19 + 4 + 1 unequal charges on the sphere S⁴ with the Coulomb repulsion 1/r

24 classical particles lie on the unit sphere in ℝ⁵: 19 of kind A with charge q = 1, 4 of kind B with charge q = 2 and 1 of kind C with charge q = 4. A pair at chord distance r has the energy qq′ times 1/r. Enclose the lowest total energy E₀.

Bounds are rounded outwards (lower ones down, upper ones up). Unless stated otherwise, gaps come from the printed bounds.

With t = x·y = 1 − r²/2, two unit charges have f(t) = 1/(2 − 2t)^(1/2). The zonal polynomials of S⁴ are P₁ = t, P₂ = (5t² − 1)/4, P₃ = (7t³ − 3t)/4, P₄ = (21t⁴ − 14t² + 1)/8, … By the addition theorem, Σ_ij z_i z_j P_k(t_ij) ≥ 0 for any weights z.

First take z = q. Then any h = Σ c_k P_k ≤ f with c₁, c₂, … ≥ 0 gives E₀ ≥ [961c₀ − 51h(1)]/2, as Σq = 31 and Σq² = 51. That is the Delsarte–Yudin problem for M = 961/51 ≈ 18.843 equal particles. If their low multipoles vanished, a particle's partners would have Σ t^j = M⟨t^j⟩ − 1, with the uniform average ⟨t^j⟩, that is −1, 2.7686, −1, 0.6151, … The best h of degree m touches f at the nodes t of their Gauss or Radau rule, with weights w, and proves 25.5 Σ w f. The table uses the unrounded t and w.
m | t (w) | f(t) | lower bound
1 | −0.056 (17.84) | 0.6881 | 313.0
2 | −1 (2.6), 0.105 (15.24) | 0.5000, 0.7474 | 323.67
3 | −0.558 (6.71), 0.247 (11.13) | 0.5665, 0.8147 | 328.20

A single h touches f at the same t for all pairs, whatever their charges. Instead give pairs of the kinds a and b their own h_ab = c_ab + Σ G_k[a, b] P_k ≤ f. If the matrices G_k are positive semidefinite, each multipole term T_k = ½ Σ_ij q_i q_j G_k[a_i, a_j] P_k(t_ij) is nonnegative, and E is a constant plus Σ_pairs qq′(f − h_ab) + Σ T_k. A certificate of degree 3, checked in interval arithmetic, is
h_AA = 0.76829 + 0.4582 P₁ + 0.2763 P₂ + 0.1333 P₃
h_AB = 0.76499 + 0.437 P₁ + 0.2432 P₂ + 0.0997 P₃
h_AC = 0.75454 + 0.396 P₁ + 0.1902 P₂ + 0.0527 P₃
h_BB = 0.75993 + 0.4168 P₁ + 0.2142 P₂ + 0.0748 P₃
h_BC = 0.74879 + 0.3777 P₁ + 0.1674 P₂ + 0.0394 P₃
The lone C has no pair of its own, and G_k[C, C] = 0.3423, 0.131, 0.0209. The G_k pass an exact positivity test, with determinants 2.7×10⁻¹⁰, 2.5×10⁻⁹, 2.0×10⁻⁹. The constant is qq′c_ab for each pair, less ½q² Σ_k G_k[a, a] for each particle:
E₀ ≥ 171 × 0.76829 + 152 × 0.76499 + 76 × 0.75454 + 24 × 0.75993 + 32 × 0.74879 − 9.5 × 0.8678 − 8 × 0.7058 − 8 × 0.4942 = 329.35661.

Semidefinite programs give the best certificates. The middle columns are the dual optimum's nearest shell with at least 0.05 partners, as t (partners), and are uncertified.
degree | A around A | A around B | A around C | B around B | B around C | lower bound | seconds
1 | −0.013 (18) | −0.047 (19) | −0.119 (19) | −0.082 (3) | −0.156 (4) | 313.3 | 0.1
2 | 0.175 (15.61) | 0.118 (15.22) | −0.005 (16.13) | 0.057 (3) | −0.073 (4) | 324.17 | 0.2
3 | 0.375 (9.85) | 0.261 (11.3) | 0.041 (18.02) | 0.141 (3) | −0.063 (1.89) | 329.368 | 0.3
4 | 0.407 (8.59) | 0.26 (12.88) | 0.117 (12.09) | 0.127 (1.23) | −0.021 (4) | 329.880 | 0.4
5 | 0.399 (9.02) | 0.271 (11.57) | 0.114 (11.99) | 0.146 (1.73) | −0.01 (4) | 329.895 | 0.5
9 | 0.399 (9.02) | 0.271 (11.58) | 0.114 (11.99) | 0.146 (1.73) | −0.01 (4) | 329.895 | 0.8
16 | 0.399 (9.02) | 0.271 (11.57) | 0.114 (11.99) | 0.146 (1.73) | −0.01 (4) | 329.895 | 1.5

The best of 800 numerical descents has its nearest pairs in these ranges (up to four in a row).
pairs | t (partners) | energy of all such pairs
A around A | 0.5 to 0.23 (8.21), 0.16 (0.21), −0.1 (0.63), −0.18 to −0.48 (6.95) | 127.380
A around B | 0.41 (0.25), 0.35 to 0.21 (11.5), −0.28 to −0.58 (6.75), −0.81 (0.5) | 112.634
A around C | 0.21 (5), 0.14 to 0.11 (6), −0.05 (2), −0.21 (1) | 53.225
B around B | 0.16 (0.5), 0.05 to 0.01 (1.5), −0.69 (1) | 16.109
B around C | −5×10⁻⁵ (2), −0.15 (1), −0.78 (1) | 20.837
So 329.895 ≤ E₀ ≤ 330.185. Relative to the correlation energy (the 33.82 saved over random positions), the gap is 5.9% with a single h of degree 3, and with matrices 50% at degree 1, 18% at 2, 2.4% at 3, 0.90% at 4, 0.86% at 5, 0.86% at 9 and 0.86% at 16.

From unrounded values, the last gap comes from f − h on AA pairs (34%), f − h on AB pairs (15%), T₅ (14%), f − h on AC pairs (13%) and other terms, each no larger (24% in all). In the degree-16 certificate, the top eigenvectors of G₁, G₂, …, times the charges, weight a C 3.35, 2.38, 1.05, −0.68 times as much as an A, against the charge ratio 4.